Casimir bounds for spins 3/2 on a triangulated polyhedron with 10 vertices

All 10 sites have spin s = 3/2. H = Σ J Sᵢ·Sⱼ over 24 bonds:
J = 1 on the path 1–2–…–10, 1–3, 1–5, 1–6, 2–4, 2–5, 3–6, 4–6, 4–7, 4–8, 4–9, 5–9, 6–9, 6–10, 7–10, 8–10
Bound E₀, the lowest of its 1,048,576 energies, by splitting H into solvable pieces.

Bounds are rounded outwards (lower ones down, upper ones up). Gaps, the slack and its shares come from the printed numbers.

If H is a sum of pieces, E₀ is at least the sum of their lowest eigenvalues. S(A) sums the spins on the sites A, so S(A)² = Σ s(s+1) + 2Σ Sᵢ·Sⱼ. Two such spins of sizes a and b, coupled to c (written a ⊗ b → c), have S(A)·S(B) = [c(c+1) − a(a+1) − b(b+1)]/2. Images are under the 4 symmetries generated by (1 2)(4 6)(8 10) and (1 8)(2 10)(3 7)(4 6)(5 9).

Minimizing each bond, E₀ ≥ −24×(3/2)×(3/2 + 1) = −90. That would need S₄·S(2,3,5…9) = −7×3.75 = −26.25, below its minimum −17.25.

A star is a site with some of its neighbours. A linear program shares the couplings among stars:
  0.5 S₄·S(2,3,5…9) ≥ −0.5×(3/2)×(21/2 + 1) = −8.625; likewise S₆·S(1,3,4,5,7,9,10)
  0.5 S₅·S(1,2,4,6,9) ≥ −0.5×(3/2)×(15/2 + 1) = −6.375; likewise S₉·S(4,5,6,8,10)
  0.5 S₁·S(2,3,5,6) ≥ −0.5×(3/2)×(6 + 1) = −5.25; likewise S₂·S(1,3,4,5), S₈·S(4,7,9,10) and S₁₀·S(6,7,8,9)
  0.5 S₃·S(1,2,4,6) ≥ −0.5×(3/2)×(6 + 1) = −5.25; likewise S₇·S(4,6,8,10)
Pairs in several pieces get their full J: 2×0.5 = 1 on 1–2, 1–3, 1–5, 1–6, 3–4, 4–5, 4–6, 5–9 (and pairs equivalent by symmetry). So E₀ ≥ −2×8.625 − 2×6.375 − 4×5.25 − 2×5.25 = −61.5. No weights do better: ⟨Sᵢ·Sⱼ⟩ = −3 on 1–2, 1–3, 2–3, 7–8, 7–10, 8–10; −2.25 on 1–5, 1–6, 2–4, 2–5, 3–4, 3–6, 4–5, 4–7, 4–8, 4–9, 5–6, 6–7, 6–9, 6–10, 8–9, 9–10; −3.75 on 4–6, 5–9 obeys all such inequalities at this energy. But it makes S(4,5,6,9)² = 15 + 2×(−4×2.25 − 2×3.75) = −18, below its minimum 0.

Adding triangles and tetrahedra:
  0.5 S(4,5,6,9)² ≥ 0
  0.5 S(1,2,5)² ≥ 0.5×(1/2)×(3/2) = 0.375; likewise S(8,9,10)²
  0.5 S(1,3,6)² ≥ 0.5×(1/2)×(3/2) = 0.375; likewise S(2,3,4)², S(4,7,8)² and S(6,7,10)²
Subtract the squares' s(s+1) terms, 11×3.75 = 41.25. So E₀ ≥ 2×0.375 + 4×0.375 − 41.25 = −39. Bicliques such as S(1,4)·S(2,3,5,6) gain nothing.

S(A)², S(B)² and S(A)·S(B) commute, so mixed pieces are solvable too, bonded or not:
  0.55 S₄·S(2,3,5…9) + 0.092 S(2,3,5…9)² is least at 3/2 ⊗ 7/2 → 2: 0.55×(−6.75) + 0.092×15.75 = −2.2635 [2 images]
  −0.184 S₃·S(5,7,8,9,10) + 0.05 S(5,7,8,9,10)² is least at 3/2 ⊗ 5/2 → 4: −0.184×3.75 + 0.05×8.75 = −0.2525 [2 images]
  0.45 S₁·S(2,3,5,6) + 0.133 S(2,3,5,6)² is least at 3/2 ⊗ 2 → 1/2: 0.45×(−4.5) + 0.133×6 = −1.227 [4 images]
  −0.284 S(3,7)·S(5,9) + 0.216 S(5,9)² is least at 3 ⊗ 1 → 4: −0.284×3 + 0.216×2 = −0.42
  −0.45 S₁·S₄ ≥ −0.45×(3/2)×(3/2) = −1.0125; likewise S₂·S₆, S₄·S₁₀ and S₆·S₈
  −0.284 S₁·S₉ ≥ −0.284×(3/2)×(3/2) = −0.639; likewise S₂·S₉, S₅·S₈ and S₅·S₁₀
  −0.184 S₁·S₁₀ ≥ −0.184×(3/2)×(3/2) = −0.414; likewise S₂·S₈
  −0.532 S₃·S₅ ≥ −0.532×(3/2)×(3/2) = −1.197; likewise S₇·S₉
  −0.1 S₄·S₆ ≥ −0.1×(3/2)×(3/2) = −0.225
Pairs in several pieces get their full J: 2×0.45 + 0.1 = 1 on 1–2; 0.45 + 0.266 + 0.184 + 0.1 = 1 on 1–3, 1–5; 0.266 + 0.184 − 0.45 = 0 on 1–4; 0.55 + 0.45 = 1 on 1–6; 0.184 − 0.184 = 0 on 1–7, 1–10; 0.184 + 0.1 − 0.284 = 0 on 1–9; 0.55 + 0.266 + 0.184 = 1 on 3–4, 4–5; 2×0.266 + 2×0.184 + 0.1 − 0.184 − 0.284 − 0.532 = 0 on 3–5; 2×0.184 − 2×0.184 = 0 on 3–7; 2×0.184 + 0.1 − 0.184 − 0.284 = 0 on 3–9; 2×0.55 − 0.1 = 1 on 4–6; 0.432 + 2×0.184 + 2×0.1 = 1 on 5–9 (and pairs equivalent by symmetry). Subtract the squares' s(s+1) terms, 4.348×3.75 = 16.305. So E₀ ≥ −2×2.2635 − 2×0.2525 − 4×1.227 − 0.42 − 4×1.0125 − 4×0.639 − 2×0.414 − 2×1.197 − 0.225 − 16.305 = −36.718.

Any state's mean energy bounds E₀ from above. A collinear state with 2, 4, 6, 8 down frustrates 1–3, 1–5, 2–4, 4–6, 4–8, 5–9, 7–10, 9–10 and gives −16×2.25 + 8×2.25 = −18. In a coupled state Sᵢ acts as gᵢS(A) (projection theorem), with g = 1 at first. Joining A to B adds the energy K times the product S(A)·S(B), where K = Σ J gᵢgⱼ over the bonds between them:
  Align S(1,4) to 3: g = 1/2.
  Align S(3,5) to 3: g = 1/2.
  Align S(6,8) to 3: g = 1/2.
  Align S(7,9) to 3: g = 1/2.
  S(1,4) with S(3,5), 3 ⊗ 3 → 3: product (12 − 12 − 12)/2 = −6, K = 4×1×(1/2)×(1/2) = 1, energy −6; g scales by 1/2 and 1/2.
  S(6,8) with S(7,9), 3 ⊗ 3 → 3: product (12 − 12 − 12)/2 = −6, K = 4×1×(1/2)×(1/2) = 1, energy −6; g scales by 1/2 and 1/2.
  S(1,3,4,5) with S₂, 3 ⊗ 3/2 → 3/2: product (3.75 − 12 − 3.75)/2 = −6, K = 4×1×(1/4) = 1, energy −6; g scales by (12 − 6)/3.75 = 8/5 and −3/5.
  S(6,7,8,9) with S₁₀, 3 ⊗ 3/2 → 3/2: product (3.75 − 12 − 3.75)/2 = −6, K = 4×1×(1/4) = 1, energy −6; g scales by (12 − 6)/3.75 = 8/5 and −3/5.
  S(1…5) with S(6…10), 3/2 ⊗ 3/2 → 0: product (0 − 3.75 − 3.75)/2 = −3.75, K = 8×1×(2/5)×(2/5) = 1.28, energy −4.8.
So E₀ ≤ −4×6 − 4.8 = −28.8, with S = 0.

method | certified E₀ | relative gap to −31.175
24 bonds | ≥ −90.000 | 189%
+ 358 stars | ≥ −61.500 | 97.3%
+ 19 triangles and tetrahedra | ≥ −39.000 | 25%
+ 79 bicliques | ≥ −39.000 | 25%
22 pieces as above | ≥ −36.718 | 18%
best mixed pieces found (0.4 s) | ≥ −33.406 | 7.2%
SDP, ⟨O†O⟩ ≥ 0 for O linear in the spins (16 moments, <0.1 s) | ≥ −41.230 | 32%
SDP, O quadratic (308 moments, 0.2 s) | ≥ −32.124 | 3.0%
collinear | ≤ −18.000 | 42%
coupled | ≤ −28.800 | 7.6%
matrix-product state (80 multiplets kept, S = 0, 1 s) | ≤ −31.175 | 0

Uncertified ⟨Sᵢ·Sⱼ⟩, averaged over images, in the matrix-product state (coupled state in brackets): −0.67 (−1.50) on 1–2, −1.83 (−1.50) on 1–3, −1.89 (−1.50) on 1–5, −1.02 (−1.05) on 1–6, −1.33 (−1.05) on 3–4, −0.98 (−1.05) on 4–5, −0.80 (−0.60) on 4–6, −0.81 (−0.60) on 5–9. The last split's slack, −31.175 + 36.718 = 5.543, divides among its pieces by how far their means in that state (from unrounded correlations) exceed their minima:
piece | mean | minimum | share with images
−0.284 S₁·S₉ | −0.09 | −0.639 | 40%
0.45 S₁·S(2,3,5,6) + 0.133 S(2,3,5,6)² | −1.00 | −1.227 | 16%
−0.45 S₁·S₄ | −0.84 | −1.0125 | 12%
−0.184 S₁·S₁₀ | −0.18 | −0.414 | 8%
−0.284 S(3,7)·S(5,9) + 0.216 S(5,9)² | 0.03 | −0.42 | 8%
−0.1 S₄·S₆ | 0.08 | −0.225 | 6%
−0.184 S₃·S(5,7,8,9,10) + 0.05 S(5,7,8,9,10)² | −0.15 | −0.2525 | 4%
−0.532 S₃·S₅ | −1.106 | −1.197 | 3%
0.55 S₄·S(2,3,5…9) + 0.092 S(2,3,5…9)² | −2.214 | −2.2635 | 2%
Rounding makes the shares total 99%.